Gap of a frustration-free condensate with 3 modes

N bosons with annihilators a, b, c have the Hamiltonian H/N, where H = B₁†B₁ + 2B₂†B₂ + 2B₃†B₃ + 2B₄†B₄ and
B₁ = a² − b²
B₂ = ab − bc
B₃ = ac − c²
B₄ = bc − c²
Bound the least nonzero level Δ as N → ∞.

All bounds are rounded outwards (lower ones down, upper ones up). The percentage width comes from the printed bounds.

H is a sum of positive terms hᵢⱼ, one for each pair of particles. On monomials in the creation operators it acts by differentiation, and is an integer matrix. Two particles: H = [[2,−2], [−2,2]] on a²,b²; H = [[2,0,−2,0], [0,2,0,−4], [−2,0,4,−4], [0,−2,−2,8]] on ab,ac,bc,c². So a pair term has norm at most 10.329.

Upper bounds. A condensate φ on which every B vanishes has zero energy. Move one boson to an eigenvector of the weighted sum of ∇B∇Bᵀ/|φ|². That state is an eigenstate of H/N up to an error of order 1/√N, so each nonzero eigenvalue x is at least Δ. For example, by amplitudes a:b:c,
1:1:1 has [[8,−4,−4], [−4,6,−2], [−4,−2,6]]/3, x(3x − 8)(x − 4) = 0, so Δ ≤ 8/3.

Lower bounds. H² sums products of pair terms that coincide (≥ 0), share one particle (T) or are disjoint (R ≥ 0). If T + tR ≥ κH for n particles and some fixed t, averaging over the n-subsets of N particles gives T + tR(n − 3)/(N − 3) ≥ κH(N − 2)/(n − 2). For large N the left side is at most H², so Δ ≥ κ/(n − 2). For n = 3, κ is the least generalized eigenvalue away from the zero mode. On the class of connected states on which H acts:
a³,a²b,a²c,ab²,abc,ac²,b³,b²c,bc²,c³: H = [[6,0,0,−2,0,0,0,0,0,0], [0,6,0,0,−2,0,−6,0,0,0], [0,0,6,0,0,−4,0,−2,0,0], [−6,0,0,6,0,0,0,−4,0,0], [0,−4,0,0,8,−4,0,0,−8,0], [0,0,−4,0,−2,12,0,0,0,−12], [0,−2,0,0,0,0,6,0,0,0], [0,0,−2,−4,0,0,0,10,−4,0], [0,0,0,0,−4,0,0,−4,16,−12], [0,0,0,0,0,−4,0,0,−4,24]], T = [[24,0,0,−16,0,0,0,8,0,0], [0,32,0,0,−16,0,−48,0,16,0], [0,0,24,8,0,−32,0,−24,8,48], [−48,0,8,40,0,0,0,−40,8,0], [0,−32,0,0,64,−32,24,16,−128,120], [0,0,−32,0,−16,112,0,8,48,−312], [0,−16,0,0,4,0,24,0,0,0], [24,0,−24,−40,8,8,0,72,−56,48], [0,16,8,8,−64,48,0,−56,216,−336], [0,0,16,0,20,−104,0,16,−112,432]], 17κ⁹ − 876κ⁸ + 16996κ⁷ − 160244κ⁶ + 764992κ⁵ − 1613472κ⁴ + 226080κ³ + 3511552κ² − 2213888κ − 1490944 = 0, κ = −1.203
That proves nothing.

Lower bounds on Δ as n grows. Knabe's version uses only the n-particle gap ε and the pair term's norm, and the other columns are κ/(n − 2):
n | largest matrix | gap ε of H ≥ | Knabe (ε − 10.329)/(n − 2) | t = 0 | t = 1 | t = 100 | seconds
3 | 10 | 1.528 | none | fails (≈ −1.2) | fails (≈ −1.2) | fails (≈ −1.2) | 0.01
4 | 15 | 3.382 | none | fails (≈ −0.22) | 0.553 | 1.78 | 0.02
5 | 21 | 5.814 | none | 0.384 | 1.18 | 2.620 | 0.03
7 | 36 | 12.49 | 0.4322 | 0.748 | 1.65 | 2.646 | 0.02
10 | 66 | 21.09 | 1.34 | 0.932 | 1.97 | 2.655 | 0.04
15 | 136 | 34.52 | 1.86 | 1.04 | 2.21 | 2.6603 | 0.09
25 | 351 | 61.28 | 2.21 | 1.12 | 2.40 | 2.6632 | 0.7

So 2.6632 ≤ Δ ≤ 8/3, a width of 0.13% of the upper bound. A worst state (uncertified) at n = 25, t = 100 has mean composition 32:34:34%, against 33:33:33% (100% in all before rounding) for the best condensate above.